Low levels of a sum of two powers, bounded by tangent power laws

In the continuum in three dimensions, H = −∇² + V(r) (ħ = 1, mass ½), with V(r) = r^(3/2) + 15√r. A level (n,ℓ) has n radial nodes and angular momentum ℓ. Bound (0,0), (0,1), (0,2), (0,3), (2,0), (1,2), (2,1), (1,3) and (3,0), with errors relative to each level's kinetic energy.

Bounds are rounded outwards (lower ones down, upper ones up). Errors and gaps come from the printed numbers.

Here V′ = 1.5(5 + r)/√r is positive, and V″ = 0.75(1 − 5/r)/√r. If V is a convex function of h(r), each tangent c + a h lies below V and bounds every level from below, by min–max. Concavity gives upper bounds. Any contact radius t is valid. The tables round the best t, and give the tangent's a and c, the level in the potential a h, and the bound that results. Errors are measured from the middle of the node count's intervals, in the last table.

For h = −1/r, rV″ + 2V′ = 3.75(3 + r)/√r is positive, so V is convex in h. Then a = 1.5t^(3/2) (5 + t) and c = 2.5√t (9 + t). The Coulomb levels give E ≥ c − 0.25a²/N², with N = n + ℓ + 1. This is best where t³V′ = 1.5t^(5/2) (5 + t) equals 2N².
level | N | t | a | c | level of a h | lower | error
(0,0) | 1 | 0.56 | 3.495 | 17.885 | −3.054 | 14.83 | 52%
(0,1) | 2 | 0.96 | 8.409 | 24.397 | −4.419 | 19.97 | 29%
(0,2) | 3 | 1.29 | 13.82377 | 29.2180 | −5.3082 | 23.90 | 20%
(0,3) | 4 | 1.6 | 20.036 | 33.520 | −6.273 | 27.24 | 16%
(2,0) | 3 | 1.29 | 13.82377 | 29.2180 | −5.3082 | 23.90 | 82%
(1,2) | 4 | 1.6 | 20.036 | 33.520 | −6.273 | 27.24 | 43%
(2,1) | 4 | 1.6 | 20.036 | 33.520 | −6.273 | 27.24 | 66%
(1,3) | 5 | 1.88 | 26.602 | 37.295 | −7.077 | 30.21 | 36%
(3,0) | 4 | 1.6 | 20.036 | 33.520 | −6.273 | 27.24 | 85%

For h = r², rV″ − V′ = −0.75(15 + r)/√r is negative, so V is concave in h. Then a = 0.75(5/t + 1)/√t and c = 0.25√t (45 + t). The oscillator gives E ≤ c + M√a, with M = 4n + 2ℓ + 3. This is best where t³V′ = 1.5t^(5/2) (5 + t) equals 0.5M².
level | M | t | a | c | level of a h | upper | error
(0,0) | 3 | 0.77 | 6.405 | 10.041 | 7.592 | 17.64 | 26%
(0,1) | 5 | 1.13 | 3.8274 | 12.259 | 9.782 | 22.05 | 15%
(0,2) | 7 | 1.45 | 2.7706 | 13.983 | 11.652 | 25.64 | 10%
(0,3) | 9 | 1.74 | 2.20241 | 15.4136 | 13.3565 | 28.78 | 7.8%
(2,0) | 11 | 2 | 1.856155 | 16.617 | 14.986 | 31.61 | 27%
(1,2) | 11 | 2 | 1.856155 | 16.617 | 14.986 | 31.61 | 18%
(2,1) | 13 | 2.3 | 1.5696 | 17.934 | 16.287 | 34.23 | 24%
(1,3) | 13 | 2.3 | 1.5696 | 17.934 | 16.287 | 34.23 | 15%
(3,0) | 15 | 2.5 | 1.42302 | 18.776 | 17.894 | 36.67 | 26%

For h = √r, rV″ + V′/2 = 1.5√r is positive, so V is convex in h. Then a = 15 + 3t and c = −2t^(3/2). By scaling, E ≥ c + ε a^(4/5), where ε is a node-count bound for −∇² + √r.
level | ε | t | a | c | level of a h | lower | error
(0,0) | 1.8333 | 0.69 | 17.070 | −1.146 | 17.743 | 16.59 | 3.0%
(0,1) | 2.3004 | 1.06 | 18.180 | −2.183 | 23.414 | 21.23 | 2.3%
(0,2) | 2.6575 | 1.39 | 19.170 | −3.278 | 28.221 | 24.94 | 2.1%
(0,3) | 2.9544 | 1.68 | 20.040 | −4.355 | 32.508 | 28.15 | 1.8%
(2,0) | 3.0511 | 1.78 | 20.340 | −4.750 | 33.973 | 29.22 | 6.5%
(1,2) | 3.1203 | 1.86 | 20.580 | −5.073 | 35.071 | 29.99 | 4.6%
(2,1) | 3.2858 | 2 | 21.000 | −5.657 | 37.533 | 31.87 | 6.4%
(1,3) | 3.3575 | 2.1 | 21.300 | −6.086 | 38.790 | 32.70 | 4.2%
(3,0) | 3.4521 | 2.2 | 21.600 | −6.526 | 40.332 | 33.80 | 7.6%

For h = r^(3/2), rV″ − V′/2 = −7.5/√r is negative, so V is concave in h. Then a = 5/t + 1 and c = 10√t. By scaling, E ≤ c + ε a^(4/7), where ε is a node-count bound for −∇² + r^(3/2).
level | ε | t | a | c | level of a h | upper | error
(0,0) | 2.7081 | 0.75 | 7.667 | 8.660 | 8.673 | 17.34 | 18%
(0,1) | 4.2509 | 1.11 | 5.5045 | 10.536 | 11.265 | 21.81 | 9.9%
(0,2) | 5.7052 | 1.43 | 4.4965 | 11.958 | 13.469 | 25.43 | 6.5%
(0,3) | 7.1001 | 1.72 | 3.9070 | 13.115 | 15.469 | 28.59 | 4.9%
(2,0) | 8.2269 | 1.95 | 3.5641 | 13.964 | 17.007 | 30.98 | 18%
(1,2) | 8.3108 | 1.97 | 3.5381 | 14.036 | 17.109 | 31.15 | 12%
(2,1) | 9.521 | 2.2 | 3.2727 | 14.832 | 18.746 | 33.58 | 15%
(1,3) | 9.6237 | 2.2 | 3.27273 | 14.832 | 18.949 | 33.79 | 9.5%
(3,0) | 10.732 | 2.4 | 3.0833 | 15.492 | 20.423 | 35.92 | 18%

A validated node count gives the true levels. They are shown with the gap between the best bounds above, the uncertified kinetic energy and mean radius, and the local power 1 + rV″/V′ there:
level | E between | envelope gap | ⟨T⟩ | ⟨r⟩ | power
(0,0) | 16.696 and 16.697 | 21% | 3.61 | 0.725 | 0.63
(0,1) | 21.340 and 21.341 | 12% | 4.74 | 1.09 | 0.68
(0,2) | 25.057 and 25.058 | 8.6% | 5.70 | 1.41 | 0.72
(0,3) | 28.269 and 28.270 | 6.7% | 6.57 | 1.71 | 0.75
(2,0) | 29.678 and 29.679 | 25% | 7.05 | 1.88 | 0.77
(1,2) | 30.319 and 30.320 | 16% | 7.19 | 1.92 | 0.78
(2,1) | 32.373 and 32.374 | 22% | 7.81 | 2.13 | 0.80
(1,3) | 33.037 and 33.038 | 14% | 7.95 | 2.18 | 0.80
(3,0) | 34.444 and 34.445 | 25% | 8.43 | 2.34 | 0.82

Of the eight steps between these levels in order of energy, the envelopes prove (0,0) < (0,1), (0,1) < (0,2), (0,2) < (0,3), (0,3) < (2,0), (1,2) < (2,1) and (1,3) < (3,0). Convexity in −1/r itself (Baumgartner–Grosse–Martin) puts (1,2) above (0,3), (2,1) above (1,2) and (3,0) above (2,1), in fact by 2.1, 2.1 and 2.1. Concavity in r² puts (2,0) below (1,2) and (2,1) below (1,3), in fact by 0.64 and 0.66.